Blume–Capel model on the Cairo pentagonal lattice, with J₁, J₂, J₄ and D

The infinite Cairo pentagonal lattice has sites (0,0), (4,4) of type A and (1,−3), (−3,−1), (3,1), (−1,3) of type B, repeated with periods (8,0) and (0,8), with metric R² = x² + y². Each site has a spin S = 0 or ±1, and H = Σ J SᵢSⱼ + Σ D Sᵢ², counting each pair once, with couplings labelled by symmetry class.

class | R² | example | pairs per site
1 | 8 | (5,−1) to (3,1), B–B | 1/3
2 | 10 | (0,0) to (3,1), A–B | 4/3
4 | 26 | (0,0) to (1,5), A–B | 4/3

Bound the ground-state energy per site, E₀, for (J₁, J₂, J₄, D) = (3, 1, 1, 1), (3, −1, −1, 1), (3, 1, −1, 1) and (−5, −3, 2, 3).

With spatial averages Q = ⟨S²⟩ and C = ⟨SᵢSⱼ⟩, the energy per site is E = (1/3)J₁C₁ + (4/3)J₂C₂ + (4/3)J₄C₄ + (1/3)DQ_A + (2/3)DQ_B. An inequality that holds in every state of a small cluster can be averaged over all the cluster's symmetry images. That makes it a linear constraint on these moments in any configuration, periodic or not. Below, a, b, c, … are the values on a cluster's sites, in order, and brackets give the classes of their pairs. Each step adds a constraint that the last optimum violates, and minimizes E again. The steps were picked from a wider search, with the final certificate known.

For (3, 1, 1, 1), E = (1/3)Q_A + (2/3)Q_B + C₁ + (4/3)C₂ + (4/3)C₄. Term by term, E ≥ −11/3 at the moments (Q_A, Q_B, C₁, C₂, C₄) = (0, 0, −1, −1, −1).
On the pair a (0,0), b (3,1) [types AB; in class 2], b² + ab ≥ 0 in all 3² states, so L₁ = Q_B + C₂ ≥ 0. It was −1 at the last optimum; now linear programming gives E ≥ −3 at (0, 1, −1, −1, −1).
On the sites of L₁, a² + ab ≥ 0 in all 3² states, so L₂ = Q_A + C₂ ≥ 0. It was −1; now E ≥ −8/3 at (1, 1, −1, −1, −1).
On the triangle a (5,−1), b (0,0), c (3,1) [types BAB; ac in class 1; bc in 2; ab in 4], a² + b² + 2ab + ac + bc ≥ 0 in all 3³ states, so L₃ = Q_A + Q_B + C₁ + C₂ + 2C₄ ≥ 0. It was −2; now E ≥ −4/3 at (1, 1, −1, −1, 0).
On the sites of L₃, ab + ac + bc ≥ −1 in all 3³ states, so L₄ = 1 + C₁ + C₂ + C₄ ≥ 0. It was −1; now E ≥ −2/3 at (1/3, 1/3, −1, −1/3, 1/3).
The certificate is E + 2/3 = (1/3)L₁ + (1/3)L₃ + (2/3)L₄, in which no term is negative. From above, a search of periodic cells suggests S = +1 on type A and S = −1 on type B. Per cell SᵢSⱼ sums to 2 over 2, −8 over 8 and −8 over 8 pairs, and the moments are (1, 1, 1, −1, −1), so E₀ = −2/3.
Relative to the ordering energy (a uniformly random configuration’s energy minus this one’s), 2/3 + 2/3 = 4/3, the gap went 225%, 175%, 150%, 50%, 0, and dropping one constraint reopens it to 25% (L₁), 50% (L₃) or 50% (L₄). In this structure (1,5) and (3,1) and their periodic copies can each change at no cost, and no two share a term, so the residual entropy is at least (1/3) ln 2 per site.

For (3, −1, −1, 1), E = (1/3)Q_A + (2/3)Q_B + C₁ − (4/3)C₂ − (4/3)C₄. With L₁ to L₄, E ≥ −11/3 at (0, 0, −1, 1, 1).
On (0,0), (1,5) [types AB; in class 4], b² − ab ≥ 0 in all 3² states, so L₅ = Q_B − C₄ ≥ 0. It was −1; now E ≥ −3 at (0, 1, −1, 1, 1).
On the sites of L₅, a² − ab ≥ 0 in all 3² states, so L₆ = Q_A − C₄ ≥ 0. It was −1; now E ≥ −8/3 at (1, 1, −1, 1, 1).
On the sites of L₃, b² + c² − ab + ac − 2bc ≥ 0 in all 3³ states, so L₇ = Q_A + Q_B + C₁ − 2C₂ − C₄ ≥ 0. It was −2; now E ≥ −4/3 at (1, 1, −1, 0, 1).
On the sites of L₃, −ab + ac − bc ≥ −1 in all 3³ states, so L₈ = 1 + C₁ − C₂ − C₄ ≥ 0. It was −1; now E ≥ −2/3 at (1/3, 1/3, −1, −1/3, 1/3).
The certificate is E + 2/3 = (1/3)L₅ + (1/3)L₇ + (2/3)L₈. Take S = −1 everywhere. Per cell SᵢSⱼ sums to 2 over 2, 8 over 8 and 8 over 8 pairs, and the moments are (1, 1, 1, 1, 1), so E₀ = −2/3.
Relative to the ordering energy, 2/3 + 2/3 = 4/3, the gap went 225%, 175%, 150%, 50%, 0, and dropping one constraint reopens it to 25% (L₅), 50% (L₇) or 50% (L₈). In this structure (1,5) and (3,1) and their periodic copies can each change at no cost, and no two share a term, so the residual entropy is at least (1/3) ln 2 per site.

For (3, 1, −1, 1), E = (1/3)Q_A + (2/3)Q_B + C₁ + (4/3)C₂ − (4/3)C₄. With L₁ to L₈, E ≥ −8/3 at (1, 1, −1, −1, 1).
On a (0,0), b (3,1), c (−1,3), d (4,4) [types ABBA; ab, ac, bd in 2; cd in 4], ab + ac + bd − cd ≥ −2 in all 3⁴ states, so L₉ = 2 + 3C₂ − C₄ ≥ 0. It was −2; now E ≥ −11/6 at (1/2, 1/2, −1, −1/2, 1/2).
On the sites of L₃, a² + c² − ab + 2ac − bc ≥ 0 in all 3³ states, so L₁₀ = 2Q_B + 2C₁ − C₂ − C₄ ≥ 0. It was −1; now E ≥ −3/2 at (1/2, 1, −1, −1/2, 1/2).
The certificate is E + 3/2 = (1/3)L₆ + (7/12)L₉ + (5/12)L₁₀ + (1/6)(1 − Q_B) + (1/6)(1 + C₁). Take S = 0 at (−4,4), (4,4); S = −1 at (5,−1), (0,0), (−5,1), (7,3), (1,5); otherwise S = +1, with periods (8,8), (8,−8) (12-site cell). Per cell SᵢSⱼ sums to −4 over 4, −8 over 16 and 8 over 16 pairs, which matches the optimum, so E₀ = −3/2.
Relative to the ordering energy, 2/3 + 3/2 = 13/6, the gap went 54%, 15%, 0, and dropping one constraint reopens it to 1.5% (L₆), 54% (L₉) or 15% (L₁₀). For general couplings the multipliers are D/3 on L₆, (4J₂ − 4J₄ − D)/12 on L₉, (−4J₂ − 12J₄ − 3D)/12 on L₁₀, (−4J₂ − 12J₄ − 7D)/6 on (1 − Q_B) and (2J₁ + 4J₂ + 12J₄ + 3D)/6 on (1 + C₁). Varying J₄ alone, the proof holds for −13/12 ≤ J₄ ≤ −11/12.

For (−5, −3, 2, 3), E = Q_A + 2Q_B − (5/3)C₁ − 4C₂ + (8/3)C₄. With L₁ to L₁₀, E ≥ −25/3 at (0, 0, 1, 1, −1).
On (5,−1), (3,1) [types BB; in class 1], the integer N = a−b has ⟨N⟩ = 0 and ⟨N²⟩ = 2Q_B − 2C₁, so N(N−1) ≥ 0 gives L₁₁ = Q_B − C₁ ≥ 0. It was −1; now E ≥ −13/2 at (0, 1/2, 1/2, 1, −1).
On the sites of L₁, a² − ab ≥ 0 in all 3² states, so L₁₂ = Q_A − C₂ ≥ 0. It was −1; now E ≥ −17/3 at (1, 0, 0, 1, −1).
On the sites of L₁, b² − ab ≥ 0 in all 3² states, so L₁₃ = Q_B − C₂ ≥ 0. It was −1; now E ≥ −16/3 at (1, 1, 1, 1, −1).
On the sites of L₉, −ab − ac − bd + cd ≥ −2 in all 3⁴ states, so L₁₄ = 2 − 3C₂ + C₄ ≥ 0. It was −2; now E ≥ −31/9 at (1/3, 2/3, 2/3, 1/3, −1).
On the sites of L₉, 2a² + b² + c² − 2ab − 2ac − bd + cd ≥ 0 in all 3⁴ states, so L₁₅ = 2Q_A + 2Q_B − 5C₂ + C₄ ≥ 0. It was −2/3; now E ≥ −10/3 at (1/3, 1, 1, 1/3, −1).
On a (5,−1), b (0,0), c (8,0), d (3,1), e (4,4) [types BAABA], add these lines, whose means follow the arrows:
  2e² → 2Q_A
  2(a² + d²) → 4Q_B
  −4ad → −4C₁
  −(ac + bd) − 4de → −6C₂
  4ae + ab + cd → 6C₄
  be − ce → 0, in a further class 5, with R² = 32
Over 3⁵ states the least sum is 0, so L₁₆ = Q_A + 2Q_B − 2C₁ − 3C₂ + 3C₄ ≥ 0. It was −11/3; now E ≥ −13/18 at (1, 5/6, 5/6, 5/6, 1/2).
On the sites of L₁₆, add:
  e² → Q_A
  3d² + a² → 4Q_B
  −4ad → −4C₁
  −ac − 2bd − 4de → −7C₂
  3ae + ab + cd → 5C₄
  be − ce → 0, in class 5
Over 3⁵ states the least sum is −1, so L₁₇ = 1 + Q_A + 4Q_B − 4C₁ − 7C₂ + 5C₄ ≥ 0. It was −4/3; now E ≥ −1/2 at (3/5, 1, 1/10, 3/5, −1/5).
The certificate is E + 1/2 = (1/6)L₁₄ + (1/6)L₁₅ + (1/2)L₁₆ + (1/6)L₁₇. Take S = −1 where x + y ≡ 0, 2, 14 mod 16; S = +1 for 6, 8, 10; otherwise S = 0 (12-site cell). Per cell SᵢSⱼ sums to −2 over 4, 8 over 16 and −8 over 16 pairs, and the moments are (1, 1/2, −1/2, 1/2, −1/2), so E₀ = −1/2.
Relative to the ordering energy, 2 + 1/2 = 5/2, the gap went 313%, 240%, 207%, 193%, 118%, 113%, 8.9%, 0, and dropping one constraint reopens it to 4.4% (L₁₄), 4.7% (L₁₅), 9.3% (L₁₆) or 8.9% (L₁₇). The simpler choice of S = −1 everywhere has moments (1, 1, 1, 1, 1), so the certificate's nonzero term is L₁₆ = 1, and it lies (1/2)·1 = 1/2 above the lower bound.

The searches whose results were kept took 0.3 s.